Relaxation of a shock in a biased exclusion process with up to 2 particles a site

A particle hops from a site with a to a neighbour with b at rate u(a)v(b) times 25/26 to the right and 1/26 to the left, where u(1…2) = 1, 2 and v(0…1) = 3, 1. Detailed balance makes minus the generator similar to a symmetric H = Σhᵢ on the infinite chain. Bound Δ, the infimum of its positive spectrum over finite changes to the empty chain, the full chain and the kink that is empty on the left and full on the right.

All bounds are rounded outwards (lower ones down, upper ones up). The percentage width comes from the printed bounds, as does the percentage after “at least”, which is rounded down.

By occupations, minus the generator has these nonzero blocks on one bond:
01 10: [[3,−3], [−75,75]]/26, eigenvalues 0, 3
02 11 20: [[6,−6,0], [−25,26,−1], [0,−150,150]]/26, characteristic polynomial x(169x² − 1183x + 1164), eigenvalues 0, (91 − 5√145)/26, (91 + 5√145)/26
12 21: [[1,−1], [−25,25]]/13, eigenvalues 0, 2
The largest eigenvalue of any block is at most 59/10. The slowest blocks on two bonds are
001 010 100: [[3,−3,0], [−75,78,−3], [0,−75,75]]/26, eigenvalues 0, 63/26, 93/26
002 011 020 101 110 200: [[6,−6,0,0,0,0], [−25,29,−1,−3,0,0], [0,−150,156,0,−6,0], [0,−75,0,78,−3,0], [0,0,−25,−75,101,−1], [0,0,0,0,−150,150]]/26, eigenvalues 0, 1.12, 2.85, 4, 5.84, …
012 021 102 111 120 201 210: [[5,−2,−3,0,0,0,0], [−50,56,0,−6,0,0,0], [−75,0,81,−6,0,0,0], [0,−25,−25,52,−1,−1,0], [0,0,0,−150,152,0,−2], [0,0,0,−150,0,153,−3], [0,0,0,0,−50,−75,125]]/26, eigenvalues 0, 1.52, 2.42, 3.40, 4.50, …
022 112 121 202 211 220: [[6,−6,0,0,0,0], [−25,28,−2,−1,0,0], [0,−50,52,0,−2,0], [0,−150,0,156,−6,0], [0,0,−50,−25,76,−1], [0,0,0,0,−150,150]]/26, eigenvalues 0, 1.10, 2.01, 2.93, 5.83, …
122 212 221: [[1,−1,0], [−25,26,−1], [0,−25,25]]/13, eigenvalues 0, 21/13, 31/13

Upper bounds. A lone particle or hole has the band w(1 − (5/13)cos k), with w = 3 or 2, so Δ ≤ 16/13. A kink's sector has exactly one zero mode, so by min–max the second level of any truncation is at least Δ. The configurations …0022…, …001122…, …0010122…, …002022…, …0012122… give [[6,−6,0,0,0], [−25,31,−3,−1,−2], [0,−75,83,0,0], [0,−150,0,162,0], [0,−50,0,0,57]]/26, whose lowest level is about 0.00440 and whose second is at most 1.107. A droplet, a few particles in the empty chain or holes in the full one, has no zero mode, so its first level counts. It is taken up to translation, at k = 0. Keeping more and more configurations:
sector of | configurations kept | Δ ≤ | seconds, including any abandoned larger truncations
…0022… | 5, 19, 147 | 1.107, 1.0261, 1.02015 | 0.7
…00122… | 6, 22, 164 | 1.64, 1.32, 1.26 | 0.7
…00200… | 3, 5, 9, 15, 31 | 3.21, 3.13, 3.12, 3.12, 3.12 | 0.04
…002100… | 8, 19, 53, 134, 526 | 3.98, 3.93, 3.93, 3.93, 3.93 | 1
…22022… | 3, 5, 9, 15, 31 | 2.39, 2.30, 2.29, 2.29, 2.29 | 0.04
…220122… | 8, 19, 53, 134, 526 | 3.27, 3.18, 3.18, 3.18, 3.18 | 1

Lower bounds. Let εₘ be the least nonzero level of m consecutive terms with open ends. Terms more than 1 apart commute, so their products are ≥ 0, and ‖h‖ ≤ 5.9. Squaring the block and adding its translates, as Knabe did, then gives Δ ≥ (mεₘ − 5.9)/(m − 1). Gosset and Mozgunov's weights j(m + 1 − j) on the terms give (28/27)(ε₆ − 177/280) at m = 6. More flexibly, a semidefinite program makes Σᵢⱼhᵢhⱼ/(m − |i − j|) − γΣhᵢ/m + Y⊗1 − 1⊗Y ≥ 0 on the block, where Y acts on the excited states of m − 1 terms, within each class of strings that they connect. Over all translates Y cancels and only distant products are missing, so H² ≥ γH and Δ ≥ γ.
m | largest matrix | εₘ ≥ | particles in it | Knabe | Gosset–Mozgunov | unknowns in Y | γ | seconds
2 | 7 | 1.096 | 4 | none | none | 5 | 1.0129 | 0.03
3 | 19 | 1.043 | 4 | none | none | 57 | 1.0180 | 0.06
4 | 51 | 1.029 | 6 | none | none | 513 | 1.01999 | 0.3
5 | 141 | 1.024 | 6 | none | 0.198 | 4355 | 1.02008 | 21
6 | 393 | 1.021 | 8 | 0.0452 | 0.403 | – | not run | 0.3

What mattered at m = 4. Each version of that inequality is limited by a worst block state (uncertified), whose products at distance 0, 1, … add up to about the best γ, in units of its energy. With Y = 0 it has 4, 76, 16, 4% of its energy on successive terms, whereas Y forces equal shares.
version | % of its energy in the leading parts of h, by particles n on the bond | products by distance | γ
Y = 0 | n = 2: 76, n = 3: 20, n = 1: 4 | 1.423, −0.509, 0.001, ≈0 | 0.914
no products beyond distance 1 | n = 2: 82, n = 3: 14, n = 1: 4 | 1.366, −0.347 | 1.0185
full | n = 2: 82, n = 3: 14, n = 1: 4 | 1.366, −0.346, 0.001, ≈0 | 1.01999

So 1.02008 ≤ Δ ≤ 1.02015, a width of 0.0069% of the upper bound. The sector of …0022… therefore has a level at least 17% below the lone particle's and hole's bands.